Sharing the kinetic energy among the terms of the potential −0.5/r + r² + r⁴

In the continuum in three dimensions, H = −∇² + V(r) (ħ = 1, mass ½), with V(r) = −0.5/r + r² + r⁴. Bound the lowest level E for ℓ = 0, ℓ = 2 and ℓ = 4 by splitting H into three one-term problems. Errors, in brackets, are relative to the kinetic energy.

Bounds are rounded outwards (lower ones down, upper ones up), and the scaled levels ε are rounded down. Errors come from the printed numbers.

Give each term a share x of T = −∇². The lowest level of a sum is at least the sum of the lowest levels, which by scaling are 0.25ε/x for −0.5/r, √x ε for r² and x^(2/3) ε for r⁴. Each ε is the level for coefficients of unit size. It depends on λ, where the centrifugal term is (λ² − ¼)/r². For −1/r, ε = −1/(1 + 2λ)². For r², ε = 2 + 2λ. Validated node counts bound ε from below in the other cases. The best shares make ⟨T⟩ equal in the pieces' own ground states. Next, λ²/r² can have its own shares y, so that a piece's kinetic part is proportional to x(−d²/dr² − 1/(4r²)) + yλ²/r², and its own λ is λ√(y/x). The best y make the pieces agree on ⟨1/r²⟩ too. Moments are uncertified, as is a piece's slack, which is its energy in the true state minus its lowest level. Errors are measured from the middle of the true level's interval.

For ℓ = 0, λ = 0.5, and the true level has 3.87636 < E < 3.87637, ⟨T⟩ ≈ 2.99 and ⟨1/r²⟩ ≈ 3.97. With ε = −0.25, 3 and 3.79967, equal shares give −0.188 + 1.732 + 1.827, or E ≥ 3.37 (17%), and ⟨T⟩ ≈ 0.563, 2.60 and 3.65. Shares 0.144, 0.251 and 0.605 give −0.43403 + 1.50300 + 2.71800, or E ≥ 3.786 (3.0%), with ⟨T⟩ ≈ 3.01, 2.99 and 3.00, and ⟨1/r²⟩ ≈ 6.03, 3.99 and 3.61. With both kinds of share:
term | x | y | own λ | ε | level | ⟨1/r²⟩ | share of slack
−0.5/r | 0.07 | 0.268 | 0.97834 | −0.114392 | −0.4085 | 4.04 | 73%
r² | 0.25 | 0.244 | 0.49396 | 2.98792 | 1.4940 | 4.05 | 9%
r⁴ | 0.68 | 0.488 | 0.42357 | 3.56763 | 2.7588 | 4.05 | 18%
This sums to E ≥ 3.844 (1.1%), so y removes 64% of the error. The radial function exp(−½(r/b)²) has ⟨H⟩ ≈ 1.5/b² − 0.56419/b + 1.5b² + 3.75b⁴. At b = 0.706 that is 3.0094 − 0.7991 + 0.7477 + 0.9316, so E ≤ 3.890 (0.46%). The radial function exp(−½(r/b)^2.1) has ⟨H⟩ ≈ 1.626797/b² − 0.581119/b + 1.38468b² + 3.13535b⁴. At b = 0.737 that is 2.99501 − 0.78849 + 0.75212 + 0.92503, so E ≤ 3.8837 (0.25%).

For ℓ = 2, λ = 2.5, and the true level has 12.04222 < E < 12.04223, ⟨T⟩ ≈ 7.88 and ⟨1/r²⟩ ≈ 0.867. With ε = −1/36, 7 and 10.8424, equal shares give −0.021 + 4.041 + 5.212, or E ≥ 9.23 (36%), and ⟨T⟩ ≈ 0.0625, 6.06 and 10.4. Shares 0.0297, 0.197 and 0.7733 give −0.2338 + 3.1069 + 9.1346, or E ≥ 12.007 (0.45%), with ⟨T⟩ ≈ 7.87, 7.89 and 7.88, and ⟨1/r²⟩ ≈ 1.05, 0.901 and 0.854. With both kinds of share:
term | x | y | own λ | ε | level | ⟨1/r²⟩
−0.5/r | 0.0074 | 0.0378 | 5.6503 | −0.00660922 | −0.223284 | 0.868
r² | 0.17 | 0.213 | 2.7984 | 7.59674 | 3.132216 | 0.867
r⁴ | 0.8226 | 0.7492 | 2.3859 | 10.3975 | 9.128261 | 0.867
This sums to E ≥ 12.0371 (0.065%), so y removes 85% of the error. The radial function r² exp(−½(r/b)^2.3) has ⟨H⟩ ≈ 4.76036/b² − 0.345478/b + 2.58564b² + 8.35043b⁴. At b = 0.777 that is 7.88493 − 0.44463 + 1.56103 + 3.04364, so E ≤ 12.0450 (0.035%).

For ℓ = 4, λ = 4.5, and the true level has 21.23754 < E < 21.23755, ⟨T⟩ ≈ 13.7 and ⟨1/r²⟩ ≈ 0.538. With ε = −0.01, 11 and 19.3012, equal shares give −0.01 + 6.35 + 9.28, or E ≥ 15.6 (41%), and ⟨T⟩ ≈ 0.0225, 9.53 and 18.6. Shares 0.0135, 0.161 and 0.8255 give −0.1852 + 4.4137 + 16.9849, or E ≥ 21.213 (0.18%), with ⟨T⟩ ≈ 13.7, 13.7 and 13.7, and ⟨1/r²⟩ ≈ 0.610, 0.554 and 0.535. With both kinds of share:
term | x | y | own λ | ε | level | ⟨1/r²⟩
−0.5/r | 0.0029 | 0.0157 | 10.470 | −0.00207728 | −0.17908 | 0.538
r² | 0.13 | 0.17 | 5.1459 | 12.2918 | 4.43187 | 0.539
r⁴ | 0.8671 | 0.8143 | 4.3608 | 18.6756 | 16.98194 | 0.538
This sums to E ≥ 21.2347 (0.021%), so y removes 88% of the error. The radial function r⁴ exp(−½(r/b)^2.4) has ⟨H⟩ ≈ 8.680035/b² − 0.284084/b + 3.50405b² + 14.14372b⁴. At b = 0.795 that is 13.73369 − 0.35734 + 2.21465 + 5.64979, so E ≤ 21.2408 (0.024%).